Ground-state energy in 4 dimensions of matter with the Yukawa repulsion exp(−3r)/r

Identical classical particles lie in 4 dimensions at mean density 1, with the pair energy v(r) = exp(−3r)/r. Bound e₀, the infimum of the energy per particle e over all periodic configurations, with any cell and any number of particles in it.

Bounds are rounded outwards (lower ones down, upper ones up). Gaps come from the printed bounds.

The potential is a mixture of Gaussians, v = ∫ exp(−τr²) dμ with dμ = exp(−2.25/τ) dτ/√(πτ). Each is positive and has a positive transform, so it contributes at least the larger of 0 and [(π/τ)² − 1]/2. So split v at τ = π into the narrow part s and the wide part w, with ŵ(k) = ∫₀^π (π/τ)² exp(−π²k²/τ) dμ. Poisson summation gives
e = b + ½ Σ n s(r) + ½ Σ m ŵ(k),
where n is the mean number of partners at distance r, m ≥ 0 is the Bragg intensity at |k| > 0 (1 for each reciprocal vector of a lattice), and transforms use exp(−2πik·x). Both sums are nonnegative, as in Onsager's argument, so e₀ ≥ b = [ŵ(0) − w(0)]/2 ≈ (1.02053 − 0.283091)/2, which rounds down to 0.368719.

Crystals, with both sums taken over all shells and their tails bounded:
crystal | first two r (n) | ½ Σ n s | first two k (m) | ½ Σ m ŵ | e, at most
D₄ | 1.189 (24), 1.682 (24) | 0.01596 | 1.189 (24), 1.682 (24) | 0.01465 | 0.39933
A₄ | 1.156 (20), 1.636 (30) | 0.017991 | 1.094 (10), 1.34 (20) | 0.017021 | 0.40374
A₄* | 1.094 (10), 1.34 (20) | 0.018698 | 1.156 (20), 1.636 (30) | 0.016455 | 0.40388
ℤ⁴ | 1 (8), 1.414 (24) | 0.029335 | 1 (8), 1.414 (24) | 0.026190 | 0.42425

The sums can't both be small. For any radial Schwartz function g, Σ n g(r) − Σ m ĝ(k) = ĝ(0) − g(0), so g ≤ s and ĝ ≥ −ŵ give Cohn and Kumar's bound e₀ ≥ b + [ĝ(0) − g(0)]/2. One shell, the same in r and k, satisfies this identity for every cubic in x = πr² times e⁻ˣ if x² − 6x + 6 = 0 and n = m = eˣ/(x − 1). The larger root is x = 4.732, so r = 1.2273 and n = 30.42. A cubic can thus gain at most (30.42/2)(0.0009289 + 0.0008571), which rounds up to 0.0272. With x = πr² and y = πk², the transform takes x, x², x³ times e⁻ˣ to 2 − y, 6 − 6y + y², 24 − 36y + 12y² − y³ times e⁻ʸ. So
g = (−0.02078 + 0.009076x + 0.01847x² − 0.003122x³) e⁻ˣ has
ĝ = (0.033264 − 0.007504y − 0.018994y² + 0.003122y³) e⁻ʸ.
Interval arithmetic proves both inequalities for this pair, which gains 0.027022: e₀ ≥ 0.3957.

Optimized polynomials, verified in the same way. Gaps are relative to the correlation energy, 0.3318, by which the upper bound undercuts the 0.7311 of uncorrelated particles. The shells (uncertified) are the first with a weight over 0.001 in the relaxed optimum, the cheapest n, m ≥ 0 that obey Poisson's formula to that degree. No configuration need have them.
degree | r (n) | k (m) | lower bound | gap | seconds
3 | 1.227 (30.4) | 1.227 (30.4) | 0.39588 | 1.0% | 0.1
7 | 1.206 (26.9), 1.938 (101) | 1.207 (26.9), 1.938 (101) | 0.39783 | 0.45% | 0.2
11 | 1.204 (26.5), 1.904 (83.1) | 1.204 (26.5), 1.904 (83.1) | 0.39802 | 0.39% | 0.2
19 | 1.204 (26.4), 1.891 (76.1) | 1.204 (26.4), 1.891 (76.1) | 0.39808 | 0.38% | 0.3
31 | 1.204 (26.4), 1.89 (75.7) | 1.204 (26.4), 1.89 (75.7) | 0.39808 | 0.38% | 0.5
So 0.39808 ≤ e₀ ≤ 0.39933.

On the D₄ crystal, the slack n (s − g)/2 or m (ŵ + ĝ)/2 of the last g is shared as 4.7% at r = 1.189, 38.6% at r = 1.682, 6.7% at r = 2.06, 4.5% at k = 1.189, 38.1% at k = 1.682, 6.6% at k = 2.06 and 0.8% farther out.

With the g of degree 31, Σ n (s − g) is at most twice the gap of 0.00125 in any configuration at least as good as the best crystal here. For r ≤ 0.95, s − g ≥ 0.0051, so a particle averages at most 0.50 partners there, where an ideal gas has 4.0.